Ground-state bootstrap of a Kerr oscillator with three-photon driving

A bosonic mode a has, with no cut-off on the number of quanta,
  H = a†²a² − 2a†a + (a†³ + a³) − 0.25(a†²a + a†a²).
Bound its lowest eigenvalue E₀ on both sides.

Bounds, including derived ones, are rounded outwards (lower ones down, upper ones up). Widths and growth factors come from the printed numbers, and keep two significant digits.

Means are taken in a ground state, averaged over complex conjugation, so they are real. The equation of motion is
  [a, H] = 2a†a² + 3a†² − 0.5a†a − 0.25a² − 2a
For y(m, n) = ⟨a†ᵐaⁿ⟩, stationarity is the recursion
  2(m − n) y(m + 1, n + 1) − 3n y(m + 2, n − 1) − 0.25(m − 2n) y(m + 1, n) − 0.25(2m − n) y(m, n + 1) + 3m y(m − 1, n + 2) + (m − n)(m + n − 3) y(m, n) − 3n(n − 1) y(m + 1, n − 2) + 0.25n(n − 1) y(m, n − 1) − 0.25m(m − 1) y(m − 1, n) + 3m(m − 1) y(m − 2, n + 1) − n(n − 2)(n − 1) y(m, n − 3) + m(m − 2)(m − 1) y(m − 3, n) = 0
Some of its first cases, as ⟨[O, H]⟩ = 0, are
  O = a: 2⟨a†a²⟩ + 2.75⟨a²⟩ − 0.5⟨a†a⟩ − 2⟨a⟩ = 0
  O = a²: 4⟨a†a³⟩ − 0.5⟨a³⟩ + 5⟨a†a²⟩ − 2⟨a²⟩ + 5.5⟨a⟩ = 0
  O = a†a²: 2⟨a†²a³⟩ − 3⟨a⁴⟩ + 6⟨a†a³⟩ − 0.75⟨a†²a²⟩ + 6⟨a²⟩ − 0.5⟨a†a⟩ = 0
  O = a³: 6⟨a†a⁴⟩ − 0.75⟨a⁴⟩ − 1.5⟨a†a³⟩ + 9⟨a†²a²⟩ − 1.5⟨a²⟩ + 18⟨a†a⟩ + 6 = 0
No operator lowers the ground energy, so ⟨O†[H, O]⟩ ≥ 0:
  O = a: −2⟨a†²a²⟩ − 3⟨a³⟩ + 0.75⟨a†a²⟩ + 2⟨a†a⟩ ≥ 0
  O = a†: 2⟨a†²a²⟩ + 3⟨a³⟩ − 0.75⟨a†a²⟩ + 2⟨a†a⟩ − ⟨a⟩ − 2 ≥ 0
  O = a†a: −9⟨a³⟩ + 0.25⟨a†a²⟩ ≥ 0
  O = a²: −4⟨a†³a³⟩ − 6⟨a†a⁴⟩ + 1.5⟨a†²a³⟩ + 2⟨a†²a²⟩ − 6⟨a³⟩ + 0.5⟨a†a²⟩ ≥ 0
  O = a†²: 4⟨a†³a³⟩ + 6⟨a†a⁴⟩ − 1.5⟨a†²a³⟩ + 22⟨a†²a²⟩ + 18⟨a³⟩ − 7.5⟨a†a²⟩ + 16⟨a†a⟩ − 6⟨a⟩ − 4 ≥ 0

For a short certificate, H equals −14.3 + v†Gv, where the positive pivots of G's Gaussian elimination show that it is a sum of squares:
  v = (a², a†a, a, a†, 1), G = [0.628, 0, −0.339, 1, 0.525; 0, 0.372, 0.073, 0.016, −2.1; −0.339, 0.073, 0.218, −0.525, −0.73; 1, 0.016, −0.525, 1.61, 0.714; 0.525, −2.1, −0.73, 0.714, 12.69], pivots ≈ 0.63, 0.37, 0.021, 0.010, 0.32
So E₀ ≥ −14.3.

By themselves, squares O†O with O above degree 2 add nothing, since their leading terms can't cancel. They count in the rows that impose both ⟨O†O⟩ ≥ 0 and ⟨O†[H, O]⟩ ≥ 0. The table has the least and greatest ⟨H⟩ that the constraints allow, for all O up to a degree, from exactly checked semidefinite duals. The width between them is relative to 0.366, the best upper bound's gain over the best coherent state, whose energy is about −10.290.

constraints | free moments | lower | upper | width | seconds
squares only | 8 | −13.085 | none | — | 0.02
both, degree 2 | 8 | −13.085 | −1.687 | 31 | 0.03
both, degree 3 | 11 | −11.200 | −3.243 | 22 | 0.06
both, degree 4 | 14 | −10.6656 | −6.367 | 12 | 0.1
both, degree 5 | 17 | −10.6559182 | −10.442 | 0.58 | 0.2
both, degree 6 | 20 | −10.655914477 | −10.6538 | 0.0058 | 0.5
both, degree 7 | 23 | −10.655914477 | −10.655914476 | 2.7×10⁻⁹ | 0.9

A trial state with 70 oscillator states gives E₀ ≤ −10.655914476. With constraints left out at degree 6, and a looser tolerance that alone can cost up to 4×10⁻⁹, each bound's distance from the opposite end of the best interval, [−10.655914477, −10.655914476], grows by the factor in brackets:

restriction | lower | upper
O above degree 2 only annihilates | −11.480 (×8.2×10⁸) | −3.692 (×3300)
O above degree 2 has at most one creation operator | −10.691 (×3.5×10⁷) | −6.878 (×1800)
⟨O†[H, O]⟩ ≥ 0 only to degree 5, stationarity kept | −10.655914479 (×3.0) | −10.635 (×9.9)
⟨O†O⟩ only to degree 5 | −10.655914481 (×5.0) | −10.559 (×46)

With ⟨H⟩ at most the trial state's energy, the constraints bound other means, beside uncertified values.

mean of | certified at degree 6 | an optimum with squares only
a†a | [4.51960, 4.51961] | 5.10
a†²a² | [21.60420, 21.60421] | 22.38
a† + a | [2.22138, 2.22139] | 1.81
a†² + a² | [−4.18990, −4.18989] | −3.14

The best coherent state, rounded to a = 1.1 + 1.8i, gives E₀ ≤ −10.267. The ratio ⟨a†²a²⟩/⟨a†a⟩² is in [1.0576, 1.0577], so the quanta are bunched. The variance of a + a† is in [0.9147, 0.9149], below the vacuum's 1.